Magnetization steps of spins 1/2 on a heptagonal trapezohedron

All 16 sites have spin s = 1/2. H = Σ J Sᵢ·Sⱼ over 28 bonds:
J = 2 on 1–15, 2–16, 3–15, 4–16, 5–15, 6–16, 7–15, 8–16, 9–15, 10–16, 11–15, 12–16, 13–15, 14–16
J = 1 on 1–2, 1–14, 2–3, 3–4, 4–5, 5–6, 6–7, 7–8, 8–9, 9–10, 10–11, 11–12, 12–13, 13–14
Bound the lowest energy E(S) of each total spin. With M the total Sᶻ, which M are provably the ground state's in H − hM?

Bounds on E(S) are rounded outwards (lower ones down, upper ones up), and the largest ε is rounded up. Gaps, steps and percentages come from the printed numbers.

The polarized state has E(8) = 14×0.25 + 14×0.5 = 10.5. A magnon Σ uᵢS⁻ᵢ lowers this by ε if εuᵢ = Σⱼ J sⱼ(uᵢ − uⱼ). Here Σⱼ J sⱼ is 2 on {1…14} and 7 on {15,16}, which leads to ε(ε − 8)(ε² − 10ε + 14)(ε³ − (11/2)ε² + (19/2)ε − 41/8)²(ε³ − (13/2)ε² + (27/2)ε − 71/8)² = 0. The largest ε is the top root of ε² − 10ε + 14, just under 8.3167. Magnons are bosons whose hard cores and SᶻSᶻ repulsion (J > 0) only raise the energy, so E(8 − k) ≥ 10.5 − 8.3167k, and ε is the saturation field.

For S = 6, split H − (308/37)M into solvable pieces and their symmetry images, whose minima add up to a lower bound. S(A) sums the spins on the sites A, and a ⊗ b → c gives the sizes of two spins and of their sum. M′ is a piece's own M:
  S₁·S₂ − M′ is least at 1/2 ⊗ 1/2 → 0: −3/4 − 1×0 = −3/4 [14 images]
  (10/37) S₁₅·S(1,3,5,7,11) − (30/37)M′ is least at 1/2 ⊗ 5/2 → 2: (10/37)×(−7/4) − (30/37)×2 = −155/74 [14 images]
  (4/37) S₁₅·S(1,3,5,7,9,11) − (14/37)M′ is least at 1/2 ⊗ 3 → 5/2: (4/37)×(−2) − (14/37)×(5/2) = −43/37 [14 images]
Bonds in several pieces get their full J: 5×10/37 + 6×4/37 = 2 on 1–15 (and bonds equivalent by symmetry). The pieces' fields total 2×1 + 5×30/37 + 6×14/37 = 308/37 on 1…14; 7×30/37 + 7×14/37 = 308/37 on 15, 16. The sum is −14×3/4 − 14×155/74 − 14×43/37 = −4151/74, so at M = S, E(S) ≥ −4151/74 + (308/37)S.

A moment bound minimizes ⟨H⟩ requiring only ⟨O†O⟩ ≥ 0 for spin polynomials O of a given degree (at degree 3, scalars and vectors on connected sites), and that S² acts as S(S+1) in the moments used. From degree 2 it also uses two facts about a sector's lowest state: ⟨[H, Sᵢ·Sⱼ×Sₖ]⟩ = 0, and ⟨[O, [H, O]]⟩ ≥ 0 for O = Σ c Sᵢ·Sⱼ. At S = 6 the sizes are 10 (<0.1 s), 250 (0.5 s) and 1100 (3 s) moments. Certified bounds on E(S), with the pieces retuned for each S:
S | multiplets | magnons ≥ | pieces ≥ | degree 1 ≥ | degree 2 ≥ | degree 3 ≥ | trial ≤
7 | 15 | 2.183 | 2.175 | −20.969 | 2.183 | 2.183 | 2.184
6 | 104 | −6.134 | −6.149 | −23.649 | −5.825 | −5.824 | −5.823
5 | 440 | −14.451 | −9.634 | −25.919 | −8.079 | −8.036 | −8.029
4 | 1260 | −22.767 | −12.000 | −27.792 | −10.080 | −10.000 | −9.963
3 | 2548 | −31.084 | −13.750 | −29.282 | −11.759 | −11.653 | −11.594
2 | 3640 | −39.401 | −15.500 | −30.393 | −13.030 | −12.935 | −12.874
1 | 3432 | −47.717 | −15.500 | −31.132 | −13.869 | −13.799 | −13.754
0 | 1430 | −56.034 | −15.500 | −31.501 | −14.250 | −14.210 | −14.200

Relative to the spectrum's width, about 10.5 + 14.2 = 24.7, the worst gaps to the trial energies are 169% for magnons (at S = 0), 11% for pieces (at S = 2), 94% for degree 1 (at S = 7), 0.67% for degree 2 (at S = 3) and 0.25% for degree 3 (at S = 2).

M = S is lowest wherever its trial energy − hS is below the lower bound − hS′ of every other spin S′. That proves these steps below saturation:
  M = 0 between h = 0 and −13.799 + 14.2 = 0.401
  M = 1 between h = −13.754 + 14.21 = 0.456 and −12.935 + 13.754 = 0.819
  M = 2 between h = −12.874 + 13.799 = 0.925 and −11.653 + 12.874 = 1.221
  M = 3 between h = −11.594 + 12.935 = 1.341 and −10 + 11.594 = 1.594
  M = 4 between h = −9.963 + 11.653 = 1.69 and −8.036 + 9.963 = 1.927
  M = 5 between h = −8.029 + 10 = 1.971 and −5.824 + 8.029 = 2.205
  M = 6 between h = −5.823 + 8.036 = 2.213 and 2.183 + 5.823 = 8.006
  M = 7 between h = 2.184 + 5.824 = 8.008 and 10.5 − 2.184 = 8.316
The widest of these, at 3/4 of the full M, spans 70% of the saturation field. The graph is bipartite, so Lieb–Mattis gives S = 0 at h = 0 without any numerics.